Casimir inequalities for the spin-(½, 1, ½) Heisenberg trimerized chain

Each cell n ∈ ℤ has spins aₙ, bₙ and cₙ of lengths ½, 1 and ½ (ħ = 1), and

H = Σₙ [4 (aₙ·bₙ + bₙ·cₙ) + cₙ·aₙ₊₁].

Bound the ground-state energy per cell, e, in exact rationals by adding angular momenta.

Bounds and percentage ranges are rounded outwards (lower ends down, upper ends up), but a fraction's decimal after ≈ is rounded to the nearest. The gap and percentages come from the printed bounds.

Averaged over n, let x = ⟨aₙ·bₙ + bₙ·cₙ⟩/2 and y = ⟨cₙ·aₙ₊₁⟩, so that e = 8x + y. A block here is two groups of spins, with one coupling inside each and one between them. The pairs in a group of total length A add up to [A(A + 1) − Σs(s + 1)]/2, and groups of lengths A ≥ B have a scalar product in [−B(A + 1), AB]. A block's lowest level, averaged over its images under the lattice's symmetries, is a linear inequality on the means, and a linear program combines these.

Single bonds give x ≥ −1 and y ≥ −3/4, so e ≥ −8 − 3/4 = −35/4 = −8.75.

Blocks of three spins:
- c₁·(b₁ + a₂) ≥ −½×(3/2 + 1), so x + y ≥ −5/4 (the last optimum had −7/4).
Then e = 7x + (x + y) ≥ −7 − 5/4 = −33/4 = −8.25. An optimal point is x = −1, y = −1/4. Such blocks of four, five or six gain nothing in x and y alone.

All two-group blocks of up to six among seven consecutive spins (ordered a₁, b₁, c₁, a₂, …), with 12 unknowns, stay at −33/4.

From above, take products of blocks in which two groups at full length are coupled to their least total spin. The projection theorem gives the moments, and a bond between blocks has their product. Periods of 1, 2 and 3 cells were searched.
- Single spins, repeated every two cells: point a₁, c₁, b₂ up and b₁, a₂, c₂ down. Then x = −1/2 and y = −1/4, so e ≤ −17/4 = −4.25.
- Pairs, repeated every two cells: couple b₁ with c₁ to total spin ½, pointing down, so that ⟨b₁·c₁⟩ = −1, ⟨bᶻ₁⟩ = −2/3 and ⟨cᶻ₁⟩ = 1/6; likewise b₂ with a₂, pointing up; point a₁ up and c₂ down. Then x = (−2×1/3 − 2×1)/4 = −2/3 and y = (−1/36 − 1/4)/2 = −5/36, so e ≤ −197/36 ≈ −5.4722.
- Up to five spins, repeated every cell: couple a₁ + c₁ (spin 1) with b₁ to a singlet, so that, for example, ⟨a₁·b₁⟩ = −1. Then x = −1 and y = 0, so e ≤ −8.

Numerically, locally translation-invariant density matrices on 9 spins certify e ≥ −8.01964 (0.7 s for the best cluster tried), and a matrix-product state of bond dimension 16 certifies e ≤ −8.01957 (0.5 s). The gap between the rational bounds −33/4 and −8 is 0.250, about 3.1% of |e| ≈ 8.01957. By the numerical bounds, the rational lower bound's own error is 92 to 93% of that gap.

The matrix-product state has x = −0.9974 and y = −0.0401 (uncertified). Its excess over −33/4 is the sum of each inequality's slack times its multiplier:

inequality | slack | multiplier | product
x ≥ −1 | 0.0026 | 7 | 0.0182
x + y ≥ −5/4 | 0.2125 | 1 | 0.2125

These products, from the rounded means, add up to 0.2307.

With coupling J on the y bonds, e = 8x + Jy. The inequalities above give:

J | optimal x, y | e ≥
0 to 8 | −1, −1/4 | −8 − (1/4)J
8 to 16 | −1/2, −3/4 | −4 − (3/4)J